Casimir bounds for a Heisenberg magnet on an infinite decorated chain of four sites per cell

Site i has spin sᵢ and spin vector Sᵢ (ħ = 1). H is the sum of h over all shifts of the site numbers by multiples of 4. Enclose the ground-state energy per cell, e₀, for
  (a) h = 3S₁·S₃ + S₁·S₄ + S₂·S₃ + 3S₂·S₆ + 4S₄·S₅ + 4S₄·S₇ + S₄·S₈, with spin 1 on site 1; 1/2 on sites 2, 3 and 4
  (b) h = 2S₁·S₃ − S₁·S₄ + S₂·S₃ + S₂·S₆ + S₄·S₅ + S₄·S₇ + S₄·S₈, with spin 5/2 on site 1; 1/2 on sites 2, 3 and 4

Bounds are rounded outwards (lower ones down, upper ones up). Percentages come from the rounded numbers as printed.

(a) Giving each term its own lowest eigenvalue, e₀ ≥ −59/4. Larger blocks can do better, and the addition of angular momenta solves some of them. Translates of a term count as the same term.

If the spins of two groups of sites add up to p ≥ q, the scalar product of their spin vectors is at least −q(p + 1). Allowing stars (a site with some of its neighbours), write h as the sum of the left sides in
  (3/2)S₅·(S₄ + S₇) ≥ −(3/2)·1·2 = −3
  (3/2)S₆·(S₂ + S₁₀) ≥ −(3/2)·(1/2)·2 = −3/2
  (1/2)S₇·(S₄ + S₅) ≥ −(1/2)·(1/2)·(5/2) = −5/8
  S₇·(S₄ + S₅ + S₆) ≥ −(1/2)·3 = −3/2
  (3/2)S₄·(S₅ + S₇) ≥ −(3/2)·(1/2)·(5/2) = −15/8
  (1/2)S₄·(S₁ + S₅ + S₇) ≥ −(1/2)·(1/2)·(7/2) = −7/8
  (1/2)S₈·(S₄ + S₅ + S₉ + S₁₁ + S₁₂) ≥ −(1/2)·(1/2)·(9/2) = −9/8
The shared terms add up: 3/2 + 3/2 + 1/2 + 1/2 = 4 for S₄·S₅; 3/2 + 1/2 + 1 = 3 for S₁·S₃; (3/2)·2 = 3 for S₂·S₆; 1/2 + 1 + 3/2 + 1/2 + 1/2 = 4 for S₄·S₇; 1/2 + 1/2 = 1 for S₁·S₄; (1/2)·2 = 1 for S₄·S₈. So e₀ ≥ −21/2 = −10.5.

Over all pairs of a group with total spin S, Σ Sᵢ·Sⱼ = [S(S+1) − Σ sᵢ(sᵢ+1)]/2. Allowing fully connected groups, write h as the sum of the left sides in
  (1/2)S₆·(S₂ + S₁₀) ≥ −(1/2)·(1/2)·2 = −1/2
  S₆·(S₂ + S₇ + S₁₀) ≥ −(1/2)·(5/2) = −5/4
  (1/2)S₄·(S₁ + S₅ + S₇) ≥ −7/8
  (1/2)S₈·(S₄ + S₅ + S₉ + S₁₁ + S₁₂) ≥ −9/8
  3[S₄·S₅ + S₄·S₇ + S₅·S₇] ≥ 3(0 − 2·(3/4) − 2)/2 = −21/4
Here (1/2)·2 + 1·2 = 3 for S₂·S₆; 1/2 + 1/2 = 1 for S₁·S₄; 1/2 + 1/2 + 3 = 4 for S₄·S₅, S₄·S₇; (1/2)·2 = 1 for S₄·S₈. So e₀ ≥ −9. Allowing bipartite blocks (two groups with every bond between them) gains nothing.

For an upper bound, take the state, repeated every eight sites, with
  S₅ and S₄ + S₇ (spin 1) coupled to spin 0, with scalar product −2
  S₉ and S₈ + S₁₁ (spin 1) coupled to spin 0, with scalar product −2
  the singlet S₆·S₁₀ = −3/4
In a group of sites at its largest spin p, Sᵢ acts as sᵢ/p times the group's spin, and an inner bond gives sᵢsⱼ. A bond between separate factors of the state gives ⟨Sᵢᶻ⟩⟨Sⱼᶻ⟩. Two cells give e₀ ≤ [3·(−1) + 4·(−1) + 4·(1/4) + 3·(−1) + 3·(−3/4) + 4·(−1) + 4·(1/4)]/2 = −57/8 = −7.125.

Hence −9 ≤ e₀ ≤ −7.125, a gap of 26% of the trial energy's depth below the spectrum's mean (at 0). A ring of 12 sites, which the trial state does not fit, gives −6.840 (uncertified).

(b) Term by term, e₀ ≥ −19/2.

Allowing stars, write h as the sum of the left sides in
  −S₁·S₄ ≥ −5/4
  S₁·S₃ ≥ −(1/2)·(7/2) = −7/4
  (1/2)S₅·(S₄ + S₇) ≥ −(1/2)·1·(7/2) = −7/4
  (1/2)S₆·(S₂ + S₇ + S₁₀) ≥ −5/8
  (1/2)S₇·(S₄ + S₅ + S₆) ≥ −9/8
  (1/2)S₈·(S₄ + S₉ + S₁₁ + S₁₂) ≥ −(1/2)·(1/2)·5 = −5/4
Here 1 + 1/2 + 1/2 = 2 for S₁·S₃; 1/2 + 1/2 = 1 for S₄·S₅, S₂·S₃, S₄·S₇; (1/2)·2 = 1 for S₂·S₆, S₄·S₈. So e₀ ≥ −31/4 = −7.75.

Allowing fully connected groups, write h as the sum of the left sides in
  −S₁·S₄ ≥ −5/4
  S₁·S₃ ≥ −7/4
  (1/2)S₆·(S₂ + S₇ + S₁₀) ≥ −5/8
  (1/2)S₃·(S₁ + S₂) ≥ −(1/2)·(1/2)·4 = −1
  (1/2)S₈·(S₄ + S₉ + S₁₁ + S₁₂) ≥ −5/4
  (1/2)[S₄·S₅ + S₄·S₇ + S₅·S₇] ≥ (1/2)(15/4 − 2·(3/4) − 35/4)/2 = −13/8
Here 1 + 1/2 + 1/2 = 2 for S₁·S₃; (1/2)·2 = 1 for S₂·S₆, S₄·S₈; 1/2 + 1/2 = 1 for S₂·S₃, S₄·S₅, S₄·S₇. So e₀ ≥ −15/2 = −7.5. Allowing bipartite blocks gains nothing.

For an upper bound, take the state, repeated every eight sites, with
  S₁ + S₂ (spin 3) and S₃ coupled to spin 5/2 up, with scalar product −2 and ⟨S₁ᶻ⟩ = 50/21, ⟨S₂ᶻ⟩ = 10/21, ⟨S₃ᶻ⟩ = −5/14
  S₅ + S₆ (spin 3) and S₇ coupled to spin 5/2 down, with scalar product −2 and ⟨S₅ᶻ⟩ = −50/21, ⟨S₆ᶻ⟩ = −10/21, ⟨S₇ᶻ⟩ = 5/14
  S₄ᶻ = 1/2, S₈ᶻ = −1/2
The moments follow from a rule: if spins p and q are coupled to total spin S with Sᶻ = S, the first has the mean z component [S(S+1) + p(p+1) − q(q+1)]/(2S + 2). Two cells give e₀ ≤ [2·(−5/3) − (50/21)·(1/2) − 1/3 + (10/21)·(−10/21) + (1/2)·(−50/21) + (1/2)·(5/14) + (1/2)·(−1/2) + 2·(−5/3) − (−50/21)·(−1/2) − 1/3 + (−10/21)·(10/21) + (−1/2)·(50/21) + (−1/2)·(−5/14) + (−1/2)·(1/2)]/2 = −5597/882 ≤ −6.3458.

Hence −7.5 ≤ e₀ ≤ −6.3458, a gap of 18% of the trial energy's depth below the spectrum's mean (at 0).